Order of two Bloch levels at Γ in a simple cubic lattice with space group Pa3̄

A particle in the infinite continuum has H = −∇² + V, with

V = −0.2 C₁
C₁ = cos(2x + y) − cos(2x − y) + cyclic

Lengths are in units of a/2π and energies of (2πħ/a)²/2m, for a cube of side a. Reciprocal vectors G = (h, j, l) have integer entries, and |G|² = h² + j² + l².

At Bloch vector k = (0, 0, 0), sector A is even under (x, y, z) → (x, −y + π, z + π), and odd under (−x + π, y + π, z) and (x + π, y, −z + π). Sector B is even under (−x + π, y + π, z) and (x + π, y, −z + π), and odd under (x, −y + π, z + π). Bound their lowest levels, E_A and E_B, and Δ = E_B − E_A. “+ cyclic” adds the two images, under x → y → z → x, of all the terms before it in its sum.

Bounds are rounded outwards (lower ones down, upper ones up). Percentages, and bounds on Δ for this V, come from the printed numbers.

Term by term V ≥ −(0.2×6) = −1.2, and subdividing the cell proves V ≥ v = −0.924.

Sector A has symmetrized waves of kinetic energy 1, 2, 2, …, of which twelve are needed.

function | kinetic energy t | mean square
f₁ = cos x | 1 | 1/2
f₂ = sin x sin y | 2 | 1/4
f₃ = sin x cos y sin z | 3 | 1/8
f₄ = cos x cos 2y | 5 | 1/4
f₅ = sin y sin 2z | 5 | 1/4
f₆ = cos x sin 2y sin z | 6 | 1/8
f₇ = sin 2x sin 2z | 8 | 1/4
f₈ = cos 3x | 9 | 1/2
f₉ = cos 2x sin y sin 2z | 9 | 1/8
f₁₀ = sin 3x sin y | 10 | 1/4
f₁₁ = sin x cos 3y sin z | 11 | 1/8
f₁₂ = cos 3x cos 2y | 13 | 1/4

C₁f₁ = −f₂ − 2 f₆ − f₇ − f₁₀
Vf₁ = 0.2 f₂ + 0.4 f₆ + 0.2 f₇ + 0.2 f₁₀
C₁f₂ = −(1/2) f₁ − f₃ + (1/2) f₄ − f₅ + (1/2) f₈ + f₉ + f₁₁ − (1/2) f₁₂
Vf₂ = 0.1 f₁ + 0.2 f₃ − 0.1 f₄ + 0.2 f₅ − 0.1 f₈ − 0.2 f₉ − 0.2 f₁₁ + 0.1 f₁₂

So f₁ has energy θ = 1, and squared couplings (after normalization) w₂ = 0.2²/2 = 0.02, w₆ = 0.4²/4 = 0.04, w₇ = 0.2²/2 = 0.02 and w₁₀ = 0.2²/2 = 0.02. Orthogonal to f₁ and f₂, H ≥ t + v ≥ 2 − 0.924 = 1.076. So E = 0.964 is a lower bound if the Schur complement of H − E on f₁ and f₂ is nonnegative. Each other function lowers that by at most the product of its couplings over t + v − E, which leaves 1/2 × [[a, b], [b, c]], with
a = 0.036 − 0.04/4.112 − 0.02/6.112 − 0.02/8.112 ≥ 0.0205
c = 0.518 − 0.01/1.112 − 0.025/3.112 − 0.02/7.112 − 0.01/9.112 − 0.005/11.112 ≥ 0.4966
b = 0.1
As a > 0 and ac ≥ b², E_A ≥ 0.964. From above, f₁ + u f₂ has energy (1 + 0.2 u + u²)/(1 + 0.5 u²), and u = −0.2 gives E_A ≤ 0.981.

Sector B starts at t = 1, 2, 3, …, of which twelve are needed.

function | t | mean square
g₁ = sin z | 1 | 1/2
g₂ = sin x cos z | 2 | 1/4
g₃ = cos x sin y cos z | 3 | 1/8
g₄ = sin 2y | 4 | 1/2
g₅ = cos 2x sin z | 5 | 1/4
g₆ = sin 2x sin y sin z | 6 | 1/8
g₇ = sin 2y cos 2z | 8 | 1/4
g₈ = sin x sin 2y sin 2z | 9 | 1/8
g₉ = sin 3z | 9 | 1/2
g₁₀ = sin x cos 3z | 10 | 1/4
g₁₁ = cos 3x sin y cos z | 11 | 1/8
g₁₂ = cos 2x sin 3z | 13 | 1/4

C₁g₁ = −g₂ − g₄ − 2 g₆ + g₇ + g₁₀
Vg₁ = 0.2 g₂ + 0.2 g₄ + 0.4 g₆ − 0.2 g₇ − 0.2 g₁₀
C₁g₂ = −(1/2) g₁ − g₃ + (1/2) g₅ − g₈ − (1/2) g₉ + g₁₁ + (1/2) g₁₂
Vg₂ = 0.1 g₁ + 0.2 g₃ − 0.1 g₅ + 0.2 g₈ + 0.1 g₉ − 0.2 g₁₁ − 0.1 g₁₂

Here θ = 1, and w₂ = 0.2²/2 = 0.02, w₄ = 0.2² = 0.04, w₆ = 0.4²/4 = 0.04, w₇ = 0.2²/2 = 0.02 and w₁₀ = 0.2²/2 = 0.02. Keeping g₁ and g₂, with E = 0.946 below 3 − 0.924:
a = 0.054 − 0.04/2.13 − 0.04/4.13 − 0.02/6.13 − 0.02/8.13 ≥ 0.0198
c = 0.527 − 0.01/1.13 − 0.005/3.13 − 0.02/7.13 − 0.01/9.13 − 0.005/11.13 ≥ 0.5122
b = 0.1
As a > 0 and ac ≥ b², E_B ≥ 0.946. From above, g₁ + u g₂ has energy (1 + 0.2 u + u²)/(1 + 0.5 u²), and u = −0.2 gives E_B ≤ 0.981.

So far −0.035 ≤ Δ ≤ 0.017, which leaves the order open. Now let P project on a sector's n functions of least kinetic energy, listed above or not. Ritz's upper bound ignores the rest. Schur's lower bound keeps the couplings to them, but lowers V to −0.924 among them. Aronszajn's lowers W = V + 0.924 ≥ 0 to WP(PWP)⁻¹PW, and also bounds the second level, which Temple's inequality needs.

sector | n | Ritz (upper) | Schur | Aronszajn | Temple | (upper − best lower)/splitting | time
A | 1 | 1.00 | 0.88 | 0.89 | −0.32 | 862% | 6 ms
A | 3 | 0.981 | 0.964 | 0.964 | 0.886 | 133% | 4 ms
A | 7 | 0.980 | 0.964 | 0.964 | 0.896 | 125% | 4 ms
A | 19 | 0.966927 | 0.966830 | 0.966832 | 0.965924 | 0.74% | 6 ms
A | 43 | 0.9668435 | 0.9668385 | 0.9668385 | 0.9667492 | 0.039% | 9 ms
A | 100 | 0.96683875 | 0.96683873 | 0.96683873 | 0.96683868 | 0.00016% | 25 ms
B | 1 | 1.00 | 0.86 | 0.88 | 0.22 | 941% | 4 ms
B | 3 | 0.981 | 0.946 | 0.947 | 0.861 | 266% | 4 ms
B | 7 | 0.968 | 0.951 | 0.952 | 0.887 | 125% | 4 ms
B | 16 | 0.9564 | 0.9538 | 0.9538 | 0.9360 | 20% | 6 ms
B | 38 | 0.9540847 | 0.9540795 | 0.9540795 | 0.9539934 | 0.041% | 9 ms
B | 86 | 0.95407980 | 0.95407979 | 0.95407979 | 0.95407953 | 7.8×10⁻⁵% | 19 ms

Hence −0.01275896 ≤ Δ ≤ −0.01275893, and B is lower. Among all the levels at this k (uncertified), E_A is shared by bands 5 to 7 and E_B is shared by bands 2 to 4.

First-order perturbation theory gives Δ = 0, missing the splitting. Second order gives 1 − 0.02/1 − 0.04/5 − 0.02/7 − 0.02/9 ≈ 0.966921 for A, which is provably too high, by about 0.64% of |Δ|. For B it gives 1 − 0.02/1 − 0.04/3 − 0.04/5 − 0.02/7 − 0.02/9 ≈ 0.953587, which is provably too low, by about 3.9% of |Δ|.

With λV in place of V, the two unrounded second-order sums predict Δ ≈ −0.01333 λ².

λ | predicted | certified Δ
−1 | −0.0133 | [−0.0128, −0.0127]
0.25 | −0.000833 | [−0.000832, −0.000831]
0.5 | −0.00333 | [−0.00330, −0.00329]
1 | −0.0133 | [−0.0128, −0.0127]
2 | −0.0533 | [−0.0449, −0.0448]
4 | −0.213 | [−0.111, −0.110]